# A lower bound from sets of anticommuting Pauli strings: some out-of-plane π and unpaired electrons of Cr(CO)(CH₃)₂ with its Cr–C8 bond stretched to 2.30 Å

Cr(CO)(CH₃)₂, trigonal planar at the metal, with its Cr–C8 bond stretched from 2.05 to 2.30 Å. Its heavy atoms lie in the yz plane. Bond lengths in Å: C2–O 1.15. We keep 4 electrons in 4 atom-centred combinations of ROHF/def2-SVP orbitals of the triplet, and freeze the other 52. They are 1 = p(C2), 2 = p(O), 3 = dxy(Cr), 4 = dyz(Cr). Only the Coulomb integrals (pp|qq) and the larger exchange integrals (pq|pq) are kept, and the mean field of the others is included in h.

H = Σ h_pq E_pq + ½ Σ (pq|rs) (E_pq E_rs − δ_qr E_ps), where E_pq = a†_p↑ a_q↑ + a†_p↓ a_q↓. It is defined by these rounded integrals, in units of 10 millihartree, with h_pq = h_qp and (pq|rs) = (qp|rs) = (rs|pq). Any others are zero.
h11 = −140, h22 = −166, h33 = −162, h44 = −159, h12 = −19, h14 = −2
(11|11) = 62, (11|22) = 38, (11|33) = 28, (11|44) = 30, (22|22) = 83, (22|33) = 18, (22|44) = 19, (33|33) = 81, (33|44) = 68, (44|44) = 68
(34|34) = 3

Proved bounds are rounded outwards, and the gaps between them come from the printed numbers. Means, estimates and other approximate numbers below are rounded one at a time, so a list of them can miss its exact total in the last digit, and one that shows as zero may just be small. The bounds and gains that are used to compare choices come from unrounded coefficients, so a proof with rounded ones can differ from them. Choices that are combined are tuned again together, so their gains do not simply add.

The aim is to bound the lowest energy E with three up and one down electron from below, mainly by using which terms of H anticommute.

## Pauli strings

Give each spin orbital a qubit, and write a string as its 4 up qubits, a dot and its 4 down qubits. The Jordan–Wigner mapping turns an occupation into (1 − Z)/2, and a hop a†_p a_q + a†_q a_p into (XZ…ZX + YZ…ZY)/2, running from p to q. With fixed numbers of up and down electrons, exchanging X and Y in a half that has an even number of each, as all of ours do, leaves a string's mean unchanged. So we may add up the coefficients of such equivalent strings, and later use whichever of them is convenient. Then E is the mean, in the ground state, of
−354 + 6.5 ZIII·IIII + 24.75 IZII·IIII + 4.5 IIZI·IIII + 4.75 IIIZ·IIII + 6.5 IIII·ZIII + 24.75 IIII·IZII + 4.5 IIII·IIZI + 4.75 IIII·IIIZ + 9.5 ZZII·IIII + 7 ZIZI·IIII + 7.5 ZIIZ·IIII + 15.5 ZIII·ZIII + 9.5 ZIII·IZII + 7 ZIII·IIZI + 7.5 ZIII·IIIZ + 4.5 IZZI·IIII + 4.75 IZIZ·IIII + 9.5 IZII·ZIII + 20.75 IZII·IZII + 4.5 IZII·IIZI + 4.75 IZII·IIIZ + 16.25 IIZZ·IIII + 7 IIZI·ZIII + 4.5 IIZI·IZII + 20.25 IIZI·IIZI + 17 IIZI·IIIZ + 7.5 IIIZ·ZIII + 4.75 IIIZ·IZII + 17 IIIZ·IIZI + 17 IIIZ·IIIZ + 9.5 IIII·ZZII + 7 IIII·ZIZI + 7.5 IIII·ZIIZ + 4.5 IIII·IZZI + 4.75 IIII·IZIZ + 16.25 IIII·IIZZ − 19 XXII·IIII − 2 XZZX·IIII − 19 IIII·XXII − 2 IIII·XZZX + 3 IIXX·IIXX

Each string P has P² = 1, so 1 ± P = (1 ± P)²/2 is a square. Bounding every string by itself gives E ≥ −354 − 399 = −753.

## A trial state

H is small enough to diagonalize numerically, so we use the ground state and its energy to choose a short trial state, allowing up to nine configurations and 36 determinants in all. For an upper bound, mix these configurations, where |02↑↑⟩ means a†_2↑ a†_2↓ a†_3↑ a†_4↑ acting on the vacuum, and so on:
φ1 = |↑↓↑↑⟩ − |↓↑↑↑⟩
φ2 = |02↑↑⟩
φ3 = |20↑↑⟩
The determinant |↑↓↑↑⟩ has the energy −140 − 166 − 162 − 159 + 38 + 28 + 30 + 18 + 19 + 68 − 3 = −429. By the Slater–Condon rules, the lower triangle of ⟨φi|H + 429|φj⟩ is
φ1: 0
φ2: −38, −2
φ3: −38, 0, 71
Take ψ = 8 φ1 + 10 φ2 + 3 φ3. Then ⟨ψ|H + 429|ψ⟩ = −7465 and ⟨ψ|ψ⟩ = 237, so E ≤ −429 − 7465/237 ≤ −460.49.

## Using the numbers of electrons

A term c P wastes |c| + c ⟨P⟩, which we work out, like the later slacks and sums of squares, from unrounded means. In ψ, the strings with only Z waste about 280.9, because they can't all take their best signs at once, and the others waste 11.6. But the numbers of electrons are fixed, so
M↑ = 2 + ZIII·IIII + IZII·IIII + IIZI·IIII + IIIZ·IIII
M↓ = −2 + IIII·ZIII + IIII·IZII + IIII·IIZI + IIII·IIIZ
are zero. So we can add ½ (M B + B M) for any B, which is the product M B without the pairs of strings that anticommute. Each string in B adds its coefficient to all its products with a single Z, so it can reduce several of them at once. We can also subtract a product (1 ± P)(1 ± P′) of commuting strings, which is a square, and wastes little if one factor nearly vanishes in ψ. We let B have a constant, each single Z and each hop with a nonzero (pq|rr), and allow every product in which P and P′ are single Z, or are ZZ that share a Z. We expect good multiples to cancel the strings whose signs are wrong for ψ, and to leave large ones with the right sign, as the next step will need those. To find the multiples, we don't use ψ, but look ahead, and tune them for a high bound together with sets of anticommuting strings of any size, with a small penalty on the products. We keep those multiples throughout, though others may suit single strings or pairs better. With multiples that were tuned numerically, together with anticommuting sets, adding
M↑ (−3.75 ZIII·IIII − 5.75 IZII·IIII − 3.25 IIZI·IIII − 3.75 IIIZ·IIII − 6 IIII·ZIII − 8 IIII·IZII − 10 IIII·IIZI − 10.25 IIII·IIIZ) + M↓ (−3.75 − 0.5 ZIII·IIII + 5.5 IZII·IIII − IIZI·IIII − 1.5 IIIZ·IIII − 2 IIII·ZIII + 2.5 IIII·IZII − 7 IIII·IIZI − 7.25 IIII·IIIZ)
and subtracting
(1 + ZIII·ZIII)(1 + ZIII·IZII) + 2(1 + ZIII·ZIII)(1 − ZIII·IIZI) + 1.75(1 + ZIII·ZIII)(1 − ZIII·IIIZ) + 4.5(1 − IZZI·IIII)(1 + IZII·IZII) + 4.75(1 − IZIZ·IIII)(1 + IZII·IZII) + 9(1 + IZII·ZIII)(1 + IZII·IZII) + 5.5(1 + IIZZ·IIII)(1 + IIZI·IIZI) + 3.75(1 + IIZZ·IIII)(1 + IIZI·IIIZ) + 2(1 + IIZI·IIZI)(1 + IIZI·IIIZ)
leaves the constant −411 and these strings.

| string | coefficient | mean in ψ |
| --- | --- | --- |
| IZII·IIII | 2.25 | −0.38 |
| IIIZ·IIII | 0.25 | −1.00 |
| IIII·ZIII | −5.25 | 0.38 |
| IIII·IIZI | −5.25 | 1.00 |
| IIII·IIIZ | −5 | 1.00 |
| ZIII·ZIII | 4.25 | −0.08 |
| ZIII·IIZI | −1.5 | 0.38 |
| ZIII·IIIZ | −1.5 | 0.38 |
| IIZI·IIZI | 1.75 | −1.00 |
| IIIZ·IIIZ | 1.5 | −1.00 |
| XXII·IIII | −19 | 0.88 |
| XZZX·IIII | −2 | 0.00 |
| IIII·XXII | −19 | 0.88 |
| IIII·XZZX | −2 | 0.00 |
| IIXX·IIXX | 3 | 0.00 |

The products waste about 2.0. Now the strings with only Z waste about 10.4 and the others 11.6, and bounding each by itself gives E ≥ −411 − 73.5 = −484.5.

## Pairs of anticommuting strings

Two strings anticommute when the number of places at which they have different letters, neither of them I, is odd. If all the strings in A = Σ c P anticommute with each other, their cross terms cancel and A² = Σ c². So for any r ≥ √(Σ c²), r + A ≥ (r + A)²/2r ≥ 0, and the whole set costs r in place of Σ |c|. We take r to be that root, rounded up. A small term x that joins a large term z then adds only about x²/2z. So we expect a string whose mean is small to do best with a partner that is large and already has the right sign. A large string can be divided among several sets, and it is best divided in proportion to the sizes of its partners.

Searching numerically through the 25 inequivalent pairs for the best bound, and then dropping any that add little, gives these.

| set | r | slack in ψ |
| --- | --- | --- |
| 2.25 IZII·IIII − 6 XXII·IIII | 6.41 | 0.28 |
| −1.5 ZIII·IIZI − 3.9 XXII·IIII | 4.18 | 0.18 |
| −1.5 ZIII·IIIZ − 3.9 XXII·IIII | 4.18 | 0.18 |
| −5.2 XXII·IIII − 2 XZZX·IIII | 5.58 | 1.02 |
| −5.25 IIII·ZIII − 10.5 IIII·XXII | 11.74 | 0.51 |
| 4.25 ZIII·ZIII − 8.5 IIII·XXII | 9.51 | 1.71 |
| −5 IIII·IIIZ − 2 IIII·XZZX | 5.39 | 0.39 |
| −5.25 IIII·IIZI + 3 IIXX·IIXX | 6.05 | 0.80 |

That leaves, outside any set,
0.25 IIIZ·IIII + 1.75 IIZI·IIZI + 1.5 IIIZ·IIIZ
whose sizes add up to 3.5, with a slack of about 0.00 in ψ.
Hence E ≥ −411 − 6.41 − 4.18 − 4.18 − 5.58 − 11.74 − 9.51 − 5.39 − 6.05 − 3.5 = −467.54.

## Larger sets

The same square shows that the means of anticommuting strings obey the uncertainty relation Σ ⟨P⟩² ≤ 1. The bound above, with its best shares, would be reached if each string had the mean −c/r of its set, or ±1 outside any set. A larger set can help only if those means break the relation. Repeat the numerical search, with sets of any size. Its result includes five larger sets. The table has the three with the largest r, and for comparison four random sets, cut to their three largest strings. The last column is what each would add alone to the pairs' bound (computed, not proved).

| source | strings | means that reach the bound | their sum of squares | the same sum in ψ | gain |
| --- | --- | --- | --- | --- | --- |
| the search | IIII·ZIII, IIII·XXII, IIII·XZZX | 0.45, 0.89, 0.37 | 1.14 | 0.92 | 0.3 |
| the search | ZIII·ZIII, XXII·IIII, XZZX·IIII | −0.45, 0.93, 0.36 | 1.20 | 0.78 | 0.5 |
| the search | IIII·IIIZ, IIII·XZZX, IIXX·IIXX | 0.93, 0.37, −0.50 | 1.25 | 1.00 | 0.4 |
| random | IIIZ·IIII, XZZX·IIII, IIXX·IIXX | −1.00, 0.36, −0.50 | 1.37 | 1.00 | 0.1 |
| random | ZIII·ZIII, IIII·XXII, IIII·XZZX | −0.45, 0.89, 0.37 | 1.14 | 0.78 | 0.2 |
| random | ZIII·IIZI, XZZX·IIII, IIXX·IIXX | 0.36, 0.36, −0.50 | 0.50 | 0.15 | 0.0 |
| random | ZIII·IIIZ, IIII·XZZX, IIXX·IIXX | 0.36, 0.37, −0.50 | 0.51 | 0.15 | 0.0 |

In full, that search gives these sets.

| set | r | slack in ψ |
| --- | --- | --- |
| 2.25 IZII·IIII − 4.4 XXII·IIII | 4.95 | 0.22 |
| 4.25 ZIII·ZIII − 8.6 XXII·IIII − 1.2 XZZX·IIII | 9.67 | 1.78 |
| −1.5 ZIII·IIZI − 3 XXII·IIII − 0.4 XZZX·IIII | 3.38 | 0.17 |
| −1.5 ZIII·IIIZ − 3 XXII·IIII − 0.4 XZZX·IIII | 3.38 | 0.17 |
| −5.25 IIII·ZIII − 19 IIII·XXII − 1.6 IIII·XZZX | 19.78 | 1.09 |
| −5.25 IIII·IIZI + 1.5 IIXX·IIXX | 5.47 | 0.22 |
| −5 IIII·IIIZ − 0.4 IIII·XZZX + 1.5 IIXX·IIXX | 5.24 | 0.24 |

That leaves, outside any set,
0.25 IIIZ·IIII + 1.75 IIZI·IIZI + 1.5 IIIZ·IIIZ
whose sizes add up to 3.5, with a slack of about 0.00 in ψ.
Hence E ≥ −411 − 4.95 − 9.67 − 3.38 − 3.38 − 19.78 − 5.47 − 5.24 − 3.5 = −466.37.

## Result

So −466.37 ≤ E ≤ −460.49 is proved for this Hamiltonian. The window is 5.88 wide (about 59 millihartree). Diagonalizing in floating point gives E ≈ −460.60, which isn't part of the proof.

# The same method for the out-of-plane π electrons of thioketene with its C1–C2 bond stretched to 1.70 Å

Thioketene (C₂H₂S, SMILES C=C=S, with its heavy atoms numbered from the left), with its C1–C2 bond stretched from 1.29 to 1.70 Å. Bond lengths in Å: C2–S 1.56. We keep 4 electrons in 3 localized RHF/cc-pVDZ orbitals, and freeze the other 26. Filled in the mean field: 1 = p(S), 2 = π(C1–C2). Empty: 3 = π*(C1–C2–S). Only the repulsion integrals that round to at least 20 millihartree in size are kept, and the mean field of the others is included in h.

H = Σ h_pq E_pq + ½ Σ (pq|rs) (E_pq E_rs − δ_qr E_ps), where E_pq = a†_p↑ a_q↑ + a†_p↓ a_q↓. It is defined by these rounded integrals, in units of 5 millihartree, with h_pq = h_qp and (pq|rs) = (qp|rs) = (rs|pq). Any others are zero.
h11 = −261, h22 = −238, h33 = −215, h12 = −21, h13 = 8, h23 = 19
(11|11) = 87, (11|22) = 45, (11|33) = 61, (22|22) = 83, (22|33) = 78, (33|33) = 86
(12|12) = 4, (13|13) = 12, (23|23) = 24
(11|12) = 4, (11|13) = 11, (11|23) = −13, (22|13) = −14, (22|23) = 7, (33|12) = 5, (33|13) = −12, (33|23) = −8
(12|23) = −8

The aim is to bound the lowest energy E with two up and two down electrons from below, mainly by using which terms of H anticommute.

## Pauli strings

Give each spin orbital a qubit, and write a string as its 3 up qubits, a dot and its 3 down qubits. With fixed numbers of up and down electrons, exchanging X and Y in a half that has an even number of each, as all of ours do, leaves a string's mean unchanged, and so does exchanging the two halves, in a ground state that is even or odd under reversing all spins. So we may add up the coefficients of such equivalent strings, and later use whichever of them is convenient. Then E is the mean, in that ground state, of
−486 + 119.5 ZII·III + 87.5 IZI·III + 51 IIZ·III + 20.5 ZZI·III + 24.5 ZIZ·III + 21.75 ZII·ZII + 22.5 ZII·IZI + 30.5 ZII·IIZ + 27 IZZ·III + 20.75 IZI·IZI + 39 IZI·IIZ + 21.5 IIZ·IIZ − 28 XXI·III − 5 XXZ·III − 4 XXI·ZII − 5 XXI·IIZ + 6 XIX·III − 5 XZX·III − 11 XZX·ZII + 14 XZX·IZI + 12 XZX·IIZ + 11 IXX·III + 13 ZXX·III + 13 IXX·ZII − 7 IXX·IZI + 8 IXX·IIZ + 4 XXI·XXI − 16 XXI·IXX + 12 XZX·XZX + 24 IXX·IXX

Bounding every string by itself gives E ≥ −486 − 684 = −1170.

## A trial state

H is small enough to diagonalize numerically, so we use the ground state and its energy to choose a short trial state, allowing up to nine configurations and 36 determinants in all. For an upper bound, mix these configurations, where |2↑↓⟩ means a†_1↑ a†_1↓ a†_2↑ a†_3↓ acting on the vacuum, and so on:
φ1 = |220⟩
φ2 = |202⟩
φ3 = |022⟩
φ4 = |2↑↓⟩ − |2↓↑⟩
The determinant |220⟩ has the energy −2·261 − 2·238 + 87 + 83 + 4·45 − 2·4 = −656. By the Slater–Condon rules, the lower triangle of ⟨φi|H + 656|φj⟩ is
φ1: 0
φ2: 24, 97
φ3: 12, 4, 183
φ4: 0, −30, 0, 132
Take ψ = 20 φ1 − 5 φ2 − φ3 − φ4. Then ⟨ψ|H + 656|ψ⟩ = −2800 and ⟨ψ|ψ⟩ = 428, so E ≤ −656 − 2800/428 ≤ −662.54.

## Using the numbers of electrons

A term c P wastes |c| + c ⟨P⟩, which we work out, like the later slacks and sums of squares, from unrounded means. In ψ, the strings with only Z waste about 322.3, and the others waste 185.2. But the numbers of electrons are fixed, so
M↑ = 1 + ZII·III + IZI·III + IIZ·III
is zero. So we can add ½ (M B + B M) for any B, which is the product M B without the pairs of strings that anticommute. With multiples that were tuned numerically, together with anticommuting sets, adding
M↑ (−41.25 − 13 ZII·III − 7.5 IZI·III − 7.5 IIZ·III − 21.75 III·ZII − 20.75 III·IZI − 8.75 III·IIZ + 5 XXI·III − 4 IXX·III − 3 III·XZX − 7 III·IXX)
and subtracting
3.25(1 − IIZ·III)(1 − III·IIZ) + 9.5(1 + IZZ·III)(1 + IZI·IIZ)
leaves the constant −568 and these strings.

| string | coefficient | mean in ψ |
| --- | --- | --- |
| ZII·III | 43.5 | −1.00 |
| IZI·III | 18 | −0.88 |
| ZIZ·III | 4 | −0.88 |
| ZII·IZI | −20 | 0.87 |
| IZZ·III | 2.5 | −1.00 |
| XXI·III | −23 | 0.00 |
| XXI·ZII | −4 | 0.00 |
| XXI·IIZ | −5 | 0.00 |
| XIX·III | 6 | 0.00 |
| XZX·III | −8 | 0.00 |
| XZX·ZII | −14 | 0.00 |
| XZX·IZI | 11 | 0.00 |
| XZX·IIZ | 9 | 0.00 |
| ZXX·III | 9 | 0.07 |
| IXX·ZII | 6 | 0.07 |
| IXX·IZI | −14 | 0.12 |
| IXX·IIZ | 1 | −0.12 |
| XXI·XXI | 4 | 0.02 |
| XXI·IXX | −16 | 0.00 |
| XZX·XZX | 12 | −0.09 |
| IXX·IXX | 24 | −0.46 |

The products waste about 0.9. Now the strings with only Z waste about 5.4 and the others 153.2, and bounding each by itself gives E ≥ −568 − 254 = −822.

## Pairs of anticommuting strings

Searching numerically through the 164 inequivalent pairs for the best bound, and then dropping any that add little, gives these.

| set | r | slack in ψ |
| --- | --- | --- |
| 19.7 ZII·III − 15.8 XXI·III | 25.26 | 5.65 |
| 6.3 ZII·III − 5 XXI·IIZ | 8.05 | 1.78 |
| −4.8 XXI·III + 6 YIY·III | 7.69 | 7.69 |
| −2.4 XXI·III − 3 XZX·III | 3.85 | 3.85 |
| −4 XXI·ZII − 5 XZX·III | 6.41 | 6.41 |
| 17.5 ZII·III − 14 XZX·ZII | 22.42 | 5.00 |
| −11 ZII·IZI + 11 XZX·IZI | 15.56 | 5.95 |
| 9.4 IZI·III + 9 ZXX·III | 13.02 | 5.39 |
| 8.6 IZI·III − 8.2 IYY·IZI | 11.89 | 3.38 |
| 6 IYY·ZII − 5.8 IZI·IYY | 8.35 | 8.09 |
| 4 YYI·XXI − 4 YYI·IYY | 5.66 | 5.75 |
| −5 ZII·IZI + 5 XZX·YZY | 7.08 | 2.24 |
| −6 XXI·IXX − 6 IYY·XXI | 8.49 | 8.49 |
| 4 ZIZ·III + 4 IYY·IYY | 5.66 | 0.30 |
| −4 ZII·IZI + 4 IYY·IYY | 5.66 | 0.31 |
| 9 XZX·IIZ + 9 IYY·IYY | 12.73 | 8.57 |
| 7 XZX·YZY + 7 IYY·IYY | 9.9 | 6.01 |

That leaves, outside any set,
2.5 IZZ·III + IXX·IIZ
whose sizes add up to 3.5, with a slack of about 0.89 in ψ.
Hence E ≥ −568 − 25.26 − 8.05 − 7.69 − 3.85 − 6.41 − 22.42 − 15.56 − 13.02 − 11.89 − 8.35 − 5.66 − 7.08 − 8.49 − 5.66 − 5.66 − 12.73 − 9.9 − 3.5 = −749.18.

## Larger sets

Repeat the numerical search, with sets of any size. Its result includes nine larger sets. The table has the three with the largest r, and for comparison four random sets, cut to their three largest strings. The last column is what each would add alone to the pairs' bound (computed, not proved).

| source | strings | means that reach the bound | their sum of squares | the same sum in ψ | gain |
| --- | --- | --- | --- | --- | --- |
| the search | ZII·III, XXI·III, XZX·ZII, XZX·XZX | −0.78, 0.62, 0.62, −0.71 | 1.89 | 1.00 | 12.3 |
| the search | ZII·IZI, XXI·III, XZX·IIZ, ZII·XXI, IZI·IYY, XZX·YZY, IYY·IYY | 0.71, 0.62, −0.71, 0.62, 0.69, −0.71, −0.71 | 3.26 | 1.00 | 20.7 |
| the search | IZI·III, XXI·IIZ, IYY·IZI, YYI·IXX, IYY·YYI, IXX·IXX | −0.72, 0.62, 0.69, 0.71, 0.71, −0.71 | 2.89 | 1.00 | 14.0 |
| random | XXI·III, XZX·ZII, IYY·YYI | 0.62, 0.62, 0.71 | 1.28 | 0.00 | 0.8 |
| random | XXI·III, ZII·XZX, IYY·IXX | 0.62, 0.62, −0.71 | 1.28 | 0.21 | 0.8 |
| random | IYY·IZI, YYI·IXX, IYY·YYI | 0.69, 0.71, 0.71 | 1.48 | 0.01 | 2.0 |
| random | YYI·IXX, IYY·YYI, IXX·IXX | 0.71, 0.71, −0.71 | 1.50 | 0.21 | 2.7 |

In full, that search gives these sets.

| set | r | slack in ψ |
| --- | --- | --- |
| 8.8 ZII·III − 2.7 XXI·III + 6 YIY·III | 10.99 | 2.23 |
| 11.7 ZII·III − 3.6 XXI·III − 8 XZX·III | 14.63 | 2.98 |
| −7.3 ZII·IZI + 7.7 XZX·IZI − 3.5 III·XXI + 9 III·ZXX | 14.35 | 8.60 |
| 23 ZII·III − 7.1 XXI·III − 14 XZX·ZII + 7.3 XZX·XZX | 28.79 | 5.22 |
| 6.7 IZI·III + 6 IXX·ZII + 2.5 XXI·XXI − 2.2 YYI·IYY − 2.2 IYY·XXI | 9.84 | 4.43 |
| 11.3 IZI·III − 5 XXI·IIZ − 4.9 IYY·IZI − 3.8 YYI·IXX − 3.8 IYY·YYI + 8.4 IXX·IXX | 16.62 | 2.23 |
| 4 ZIZ·III − 1.7 IXX·IZI + 1.5 XXI·XXI − 1.3 XXI·IYY − 1.3 IYY·YYI + 2.9 IYY·IXX | 5.74 | 0.72 |
| −9.5 ZII·IZI − 4.6 XXI·III + 9 XZX·IIZ − 4 ZII·XXI − 5.6 IZI·IYY + 4.7 XZX·YZY + 9.5 IYY·IYY | 18.77 | 4.98 |
| −3.2 ZII·IZI − 1.5 XXI·III + 3.3 XZX·IZI − 1.8 IZI·IXX − 1.4 IYY·XXI + 3.2 IYY·IYY | 6.24 | 1.75 |

That leaves, outside any set,
2.5 IZZ·III + IXX·IIZ
whose sizes add up to 3.5, with a slack of about 0.89 in ψ.
Hence E ≥ −568 − 10.99 − 14.63 − 14.35 − 28.79 − 9.84 − 16.62 − 5.74 − 18.77 − 6.24 − 3.5 = −697.47.

## Result

So −697.47 ≤ E ≤ −662.54 is proved for this Hamiltonian. The window is 34.93 wide (about 175 millihartree). Diagonalizing in floating point gives E ≈ −662.80, which isn't part of the proof.

# The same method for the out-of-plane π electrons of thioketene with its C1–C2 bond stretched to 2.70 Å

Thioketene (C₂H₂S, SMILES C=C=S, with its heavy atoms numbered from the left), with its C1–C2 bond stretched from 1.29 to 2.70 Å. Bond lengths in Å: C2–S 1.56. We keep 4 electrons in 3 localized RHF/cc-pVDZ orbitals, and freeze the other 26. Filled in the mean field: 1 = π(C2–S), 2 = p(C1). Empty: 3 = π*(C2–S). Only the repulsion integrals that round to at least 20 millihartree in size are kept, and the mean field of the others is included in h.

H = Σ h_pq E_pq + ½ Σ (pq|rs) (E_pq E_rs − δ_qr E_ps), where E_pq = a†_p↑ a_q↑ + a†_p↓ a_q↓. It is defined by these rounded integrals, in units of 5 millihartree, with h_pq = h_qp and (pq|rs) = (qp|rs) = (rs|pq). Any others are zero.
h11 = −236, h22 = −218, h33 = −187, h12 = −2, h13 = −7, h23 = −1
(11|11) = 86, (11|22) = 28, (11|33) = 78, (22|22) = 105, (22|33) = 35, (33|33) = 98
(13|13) = 20
(11|13) = −5, (11|23) = 4, (22|13) = 6, (22|23) = −7, (33|13) = 16, (33|23) = 5

The aim is to bound the lowest energy E with two up and two down electrons from below, mainly by using which terms of H anticommute.

## Pauli strings

Give each spin orbital a qubit, and write a string as its 3 up qubits, a dot and its 3 down qubits. With fixed numbers of up and down electrons, exchanging X and Y in a half that has an even number of each, as all of ours do, leaves a string's mean unchanged, and so does exchanging the two halves, in a ground state that is even or odd under reversing all spins. So we may add up the coefficients of such equivalent strings, and later use whichever of them is convenient. Then E is the mean, in that ground state, of
−437.75 + 97 ZII·III + 102.5 IZI·III + 35 IIZ·III + 14 ZZI·III + 29 ZIZ·III + 21.5 ZII·ZII + 14 ZII·IZI + 39 ZII·IIZ + 17.5 IZZ·III + 26.25 IZI·IZI + 17.5 IZI·IIZ + 24.5 IIZ·IIZ − 4 XXI·III − 6 XIX·III + 9 XZX·III + 5 XZX·ZII − 6 XZX·IZI − 16 XZX·IIZ + 4 IXX·III − 4 ZXX·III − 4 IXX·ZII + 7 IXX·IZI − 5 IXX·IIZ + 20 XZX·XZX

Bounding every string by itself gives E ≥ −437.75 − 527.75 = −965.5.

## A trial state

H is small enough to diagonalize numerically, so we use the ground state and its energy to choose a short trial state, allowing up to nine configurations and 36 determinants in all. For an upper bound, mix these configurations, where |220⟩ means a†_1↑ a†_1↓ a†_2↑ a†_2↓ acting on the vacuum, and so on:
φ1 = |220⟩
φ2 = |022⟩
The determinant |220⟩ has the energy −2·236 − 2·218 + 86 + 105 + 4·28 = −605. By the Slater–Condon rules, the lower triangle of ⟨φi|H + 605|φj⟩ is
φ1: 0
φ2: 20, 138
Take ψ = 20 φ1 − 3 φ2. Then ⟨ψ|H + 605|ψ⟩ = −1158 and ⟨ψ|ψ⟩ = 409, so E ≤ −605 − 1158/409 ≤ −607.83.

## Using the numbers of electrons

A term c P wastes |c| + c ⟨P⟩, which we work out, like the later slacks and sums of squares, from unrounded means. In ψ, the strings with only Z waste about 273.5, and the others waste 84.1. But the numbers of electrons are fixed, so
M↑ = 1 + ZII·III + IZI·III + IIZ·III
is zero. So we can add ½ (M B + B M) for any B, which is the product M B without the pairs of strings that anticommute. With multiples that were tuned numerically, together with anticommuting sets, adding
M↑ (−58.75 − 8.5 ZII·III − 8.75 IZI·III − 3 IIZ·III − 21.5 III·ZII − 20.5 III·IZI + 6 III·XZX − 0.5 III·IXX)
and subtracting
5.75(1 + IZI·III)(1 + III·IZI) + 3(1 + IZI·III)(1 − III·IIZ) + 7.25(1 − IIZ·III)(1 − III·IIZ) + 17.5(1 + ZIZ·III)(1 + ZII·IIZ)
leaves the constant −550.25 and these strings.

| string | coefficient | mean in ψ |
| --- | --- | --- |
| ZII·III | 8.25 | −0.96 |
| IIZ·III | −9.25 | 0.96 |
| ZZI·III | −3.25 | 0.96 |
| ZII·IZI | −28 | 0.96 |
| IZZ·III | 5.75 | −0.96 |
| IIZ·IIZ | −0.25 | 1.00 |
| XXI·III | −4 | 0.00 |
| XIX·III | −6 | 0.00 |
| XZX·III | 15 | 0.00 |
| XZX·ZII | 11 | 0.00 |
| XZX·IIZ | −10 | 0.00 |
| IXX·III | 3.5 | 0.00 |
| ZXX·III | −4 | 0.00 |
| IXX·ZII | −4.5 | 0.00 |
| IXX·IZI | 6.5 | 0.00 |
| IXX·IIZ | −5.5 | 0.00 |
| XZX·XZX | 20 | −0.29 |

The products waste about 0.6. Now the strings with only Z waste about 2.4 and the others 84.1, and bounding each by itself gives E ≥ −550.25 − 144.75 = −695.

## Pairs of anticommuting strings

Searching numerically through the 99 inequivalent pairs for the best bound, and then dropping any that add little, gives these.

| set | r | slack in ψ |
| --- | --- | --- |
| 5.75 IZZ·III − 6 YIY·III | 8.32 | 2.82 |
| −16.2 ZII·IZI + 15 XZX·III | 22.08 | 6.59 |
| −11.8 ZII·IZI + 11 XZX·ZII | 16.14 | 4.86 |
| −3.25 ZZI·III + 3.5 IYY·III | 4.78 | 1.67 |
| −4.2 IIZ·III − 4.5 IYY·ZII | 6.16 | 2.14 |
| −5.05 IIZ·III − 5.5 IYY·IIZ | 7.47 | 2.64 |
| −4 XXI·III + 3.3 IZI·IXX | 5.19 | 5.19 |
| −4 ZYY·III + 3.2 IZI·IXX | 5.13 | 5.13 |
| 8.25 ZII·III + 9 XZX·XZX | 12.21 | 1.68 |
| −10 XZX·IIZ + 11 XZX·XZX | 14.87 | 11.64 |

That leaves, outside any set,
−0.25 IIZ·IIZ
whose sizes add up to 0.25, with a slack of about 0.00 in ψ.
Hence E ≥ −550.25 − 8.32 − 22.08 − 16.14 − 4.78 − 6.16 − 7.47 − 5.19 − 5.13 − 12.21 − 14.87 − 0.25 = −652.85.

## Larger sets

Repeat the numerical search, with sets of any size. Its result includes eight larger sets. The table has the three with the largest r, and for comparison four random sets, cut to their three largest strings. The last column is what each would add alone to the pairs' bound (computed, not proved).

| source | strings | means that reach the bound | their sum of squares | the same sum in ψ | gain |
| --- | --- | --- | --- | --- | --- |
| the search | ZII·IZI, XXI·III, XZX·IIZ, IZI·IXX, XZX·XZX | 0.73, 0.78, 0.67, −0.63, −0.74 | 2.54 | 1.00 | 8.7 |
| the search | ZII·IZI, XZX·ZII, III·XXI, IIZ·IYY, XZX·XZX | 0.73, −0.68, 0.78, 0.73, −0.74 | 2.69 | 1.00 | 8.5 |
| the search | IIZ·III, XZX·IIZ, IXX·III, XZX·XZX | 0.68, 0.67, −0.73, −0.74 | 2.00 | 1.00 | 3.2 |
| random | IIZ·III, XIX·III, IYY·IIZ | 0.68, 0.72, 0.73 | 1.52 | 0.91 | 1.3 |
| random | IIZ·III, XZX·IIZ, YZY·XZX | 0.68, 0.67, −0.74 | 1.46 | 1.00 | 2.0 |
| random | ZZI·III, XZX·III, IXX·IZI | 0.68, −0.68, −0.63 | 1.32 | 0.91 | 0.2 |
| random | XZX·IIZ, IXX·IIZ, YZY·XZX | 0.67, 0.73, −0.74 | 1.54 | 0.09 | 2.4 |

In full, that search gives these sets.

| set | r | slack in ψ |
| --- | --- | --- |
| 5.75 IZZ·III − 0.5 XXI·III + 5.4 XZX·III | 7.91 | 2.41 |
| −3.25 ZZI·III + 4.9 XZX·III − 4 ZYY·III | 7.12 | 4.01 |
| −5.8 ZII·IZI − 0.6 XXI·III − 6 YIY·III − 2.5 ZII·IXX | 8.74 | 3.20 |
| −4.5 ZII·IZI − 0.5 XXI·III + 4.7 XZX·III − 2 ZII·IXX | 6.83 | 2.53 |
| 8.25 ZII·III − 0.7 XXI·III + 4.9 XZX·ZII + 4.3 XZX·XZX | 10.54 | 1.39 |
| −9.25 IIZ·III − 4.7 XZX·IIZ + 3.5 IXX·III + 4.9 XZX·XZX | 12 | 1.72 |
| −8.9 ZII·IZI − 0.8 XXI·III − 5.3 XZX·IIZ + 6.5 IZI·IXX + 5.4 XZX·XZX | 13.4 | 3.31 |
| −8.8 ZII·IZI + 6.1 XZX·ZII − 0.9 III·XXI − 5.5 IIZ·IYY + 5.4 XZX·XZX | 13.23 | 3.23 |

That leaves, outside any set,
−0.25 IIZ·IIZ
whose sizes add up to 0.25, with a slack of about 0.00 in ψ.
Hence E ≥ −550.25 − 7.91 − 7.12 − 8.74 − 6.83 − 10.54 − 12 − 13.4 − 13.23 − 0.25 = −630.27.

## Result

So −630.27 ≤ E ≤ −607.83 is proved for this Hamiltonian. The window is 22.44 wide (about 112 millihartree). Diagonalizing in floating point gives E ≈ −608.08, which isn't part of the proof.